The order of the levels of the cut-off Coulomb potential

In the continuum in three dimensions, H = −½∇² + V(r) in atomic units, with V(r) = −1/(r + 5). A level's label starts with its number of radial nodes plus ℓ + 1. In what order do the lowest levels come, and how short a proof does each step have?

Bounds are rounded outwards (lower ones down, upper ones up), and each staircase's heights away from the curve that it bounds, sometimes with an extra margin. Gaps between levels come from the printed numbers.

At a fixed energy ε, w = √r times the radial function obeys w″ = Qw in the variable ln r, with Q = (ℓ + ½)² + 2r²(V − ε). By Sturm's theorem its zeros count the sector's levels below ε, and raising Q can only remove zeros. So a staircase above Q can prove that one level is below ε, and a staircase below Q that the next is above. The table lists consecutive levels from a validated integration, with the running number of states, not counting spin. It then gives the gap to the next level, between the middles of their intervals and relative to the lower one's binding energy, a separating ε, and the fewest steps found for the two staircases, with at most 60 each and round radii.

level | E between | states | gap | ε | steps
1s | −0.07068 and −0.07067 | 1 | 39% | −0.052 | 5 + 3
2p | −0.04346 and −0.04345 | 4 | 17% | −0.04 | 11 + 14
2s | −0.03612 and −0.03611 | 5 | 21% | −0.031 | 11 + 6
3d | −0.02871 and −0.02870 | 10 | 11% | −0.027 | 12 + 22
3p | −0.02566 and −0.02565 | 13 | 13% | −0.024 | 22 + 27
3s | −0.02222 and −0.02221 | 14 | 10% | −0.0207 | 31 + 12
4f | −0.02001 and −0.01999 | 21 | 6.9% | −0.0193 | 17 + 29
4d | −0.01862 and −0.01861 | 26 | 8.8% | −0.0178 | 27 + 34
4p | −0.01699 and −0.01698 | 29 | – | – | –

Three of these pairs of staircases are written out below. On a step of height ±k², let a be k times its length in ln r. Then y = w′/w becomes k(y + k tanh a)/(k + y tanh a) for +k², and k(y − k tan a)/(k + y tan a) for −k². A finite first step starts w at y = k, and the last step adds a zero if it's entered with y < −k. A wall is an infinitely high step, which starts w at zero or ends the count. Each row gives the radius where a step ends, its height (proved in interval arithmetic), a, the new y and the zeros so far. The proof itself uses unrounded a and y.

For 2p < −0.04, Q = 2.25 + 0.08r² − 2r²/(5 + r), and a staircase above Q must give at least one zero:
r | height | a | y | zeros
2.95 | 2.26 | – | 1.503 | 0
4.4 | 0.76 | 0.3485 | 1.138 | 0
5.7 | −0.32 | 0.1464 | 0.8132 | 0
7 | −1.22 | 0.2269 | 0.4771 | 0
8.6 | −1.99 | 0.2904 | 0.05042 | 0
14 | −2.7 | 0.8007 | −1.593 | 0
16.5 | −1.29 | 0.1866 | −2.459 | 0
19.5 | 1.63 | 0.2133 | −3.681 | 0
23.5 | 7.68 | 0.5171 | −6.412 | 0
33 | 32.06 | 1.922 | 11.61 | 1
∞ | wall | – | – | 1

For 2s > −0.04, Q = 0.25 + 0.08r² − 2r²/(5 + r), and a staircase below Q must give at most one zero:
r | height | a | y | zeros
0.6 | 0.15 | – | 0.3873 | 0
1.2 | −0.1 | 0.2192 | 0.2489 | 0
1.7 | −0.39 | 0.2175 | 0.1019 | 0
2.2 | −0.71 | 0.2173 | −0.08188 | 0
2.75 | −1.1 | 0.2340 | −0.3382 | 0
3.4 | −1.58 | 0.2667 | −0.7357 | 0
4.2 | −2.18 | 0.3120 | −1.444 | 0
5.4 | −3.03 | 0.4375 | −3.689 | 0
15.5 | −5.21 | 2.407 | −0.6612 | 1
18 | −3.97 | 0.2979 | −1.418 | 1
20.5 | −2.01 | 0.1844 | −2.068 | 1
23.5 | 0.9 | 0.1296 | −2.705 | 1
29.5 | 5.67 | 0.5415 | −3.483 | 1
∞ | 19.42 | – | k ≈ 4.407 | 1

For 2s < −0.031, Q = 0.25 + 0.062r² − 2r²/(5 + r), and a staircase above Q must give at least two zeros:
r | height | a | y | zeros
1.35 | 0.26 | – | 0.5099 | 0
2.2 | −0.21 | 0.2238 | 0.3236 | 0
3 | −0.79 | 0.2757 | 0.06547 | 0
3.9 | −1.44 | 0.3148 | −0.3197 | 0
5.1 | −2.22 | 0.3997 | −1.044 | 0
11 | −3.28 | 1.392 | 5.054 | 1
19 | −7.37 | 1.484 | −1.167 | 1
23 | −4.73 | 0.4155 | −2.785 | 1
28.5 | 2.12 | 0.3122 | −5.564 | 1
38 | 22.62 | 1.368 | 50.43 | 2
∞ | wall | – | – | 2

For 3d > −0.031, Q = 6.25 + 0.062r² − 2r²/(5 + r), and a staircase below Q must give no zeros:
r | height | a | y | zeros
5.9 | 2.02 | – | 1.421 | 0
8.3 | 0.16 | 0.1365 | 0.9956 | 0
10.5 | −1.15 | 0.2521 | 0.5805 | 0
23.5 | −2.31 | 1.224 | −1.764 | 0
31 | 1.73 | 0.3643 | −2.453 | 0
∞ | 12.44 | – | k ≈ 3.527 | 0

For 3d < −0.027, Q = 6.25 + 0.054r² − 2r²/(5 + r), and a staircase above Q must give at least one zero:
r | height | a | y | zeros
5.4 | 6.26 | – | 2.502 | 0
7.5 | 2.22 | 0.4895 | 1.804 | 0
9.3 | 0.29 | 0.1158 | 1.346 | 0
11 | −1.17 | 0.1816 | 0.9339 | 0
12.5 | −2.34 | 0.1955 | 0.5629 | 0
14.5 | −3.16 | 0.2638 | 0.07614 | 0
20.5 | −3.96 | 0.6891 | −1.515 | 0
23.5 | −2.68 | 0.2236 | −2.391 | 0
27 | 0.06 | 0.03401 | −3.566 | 0
32 | 6.2 | 0.4230 | −6.008 | 0
43 | 29.06 | 1.593 | 40.13 | 1
∞ | wall | – | – | 1

For 3p > −0.027, Q = 2.25 + 0.054r² − 2r²/(5 + r), and a staircase below Q must give at most one zero:
r | height | a | y | zeros
1.95 | 1.36 | – | 1.166 | 0
2.65 | 0.79 | 0.2726 | 1.040 | 0
3.3 | 0.21 | 0.1005 | 0.8846 | 0
3.9 | −0.35 | 0.09883 | 0.7193 | 0
4.5 | −0.92 | 0.1373 | 0.5317 | 0
5.1 | −1.5 | 0.1533 | 0.3209 | 0
5.7 | −2.07 | 0.1600 | 0.08564 | 0
6.2 | −2.54 | 0.1340 | −0.1283 | 0
6.9 | −3.19 | 0.1911 | −0.4804 | 0
7.6 | −3.8 | 0.1884 | −0.8940 | 0
8.5 | −4.56 | 0.2390 | −1.575 | 0
9.5 | −5.33 | 0.2568 | −2.657 | 0
11 | −6.35 | 0.3694 | −6.140 | 0
22 | −8.44 | 2.014 | −0.002744 | 1
24 | −7.47 | 0.2378 | −0.6654 | 1
26 | −6.38 | 0.2022 | −1.251 | 1
28 | −4.86 | 0.1634 | −1.781 | 1
30 | −2.93 | 0.1181 | −2.263 | 1
33 | −0.58 | 0.07259 | −2.957 | 1
36 | 3.74 | 0.1683 | −3.537 | 1
41 | 9.01 | 0.3904 | −4.307 | 1
∞ | 19.93 | – | k ≈ 4.464 | 1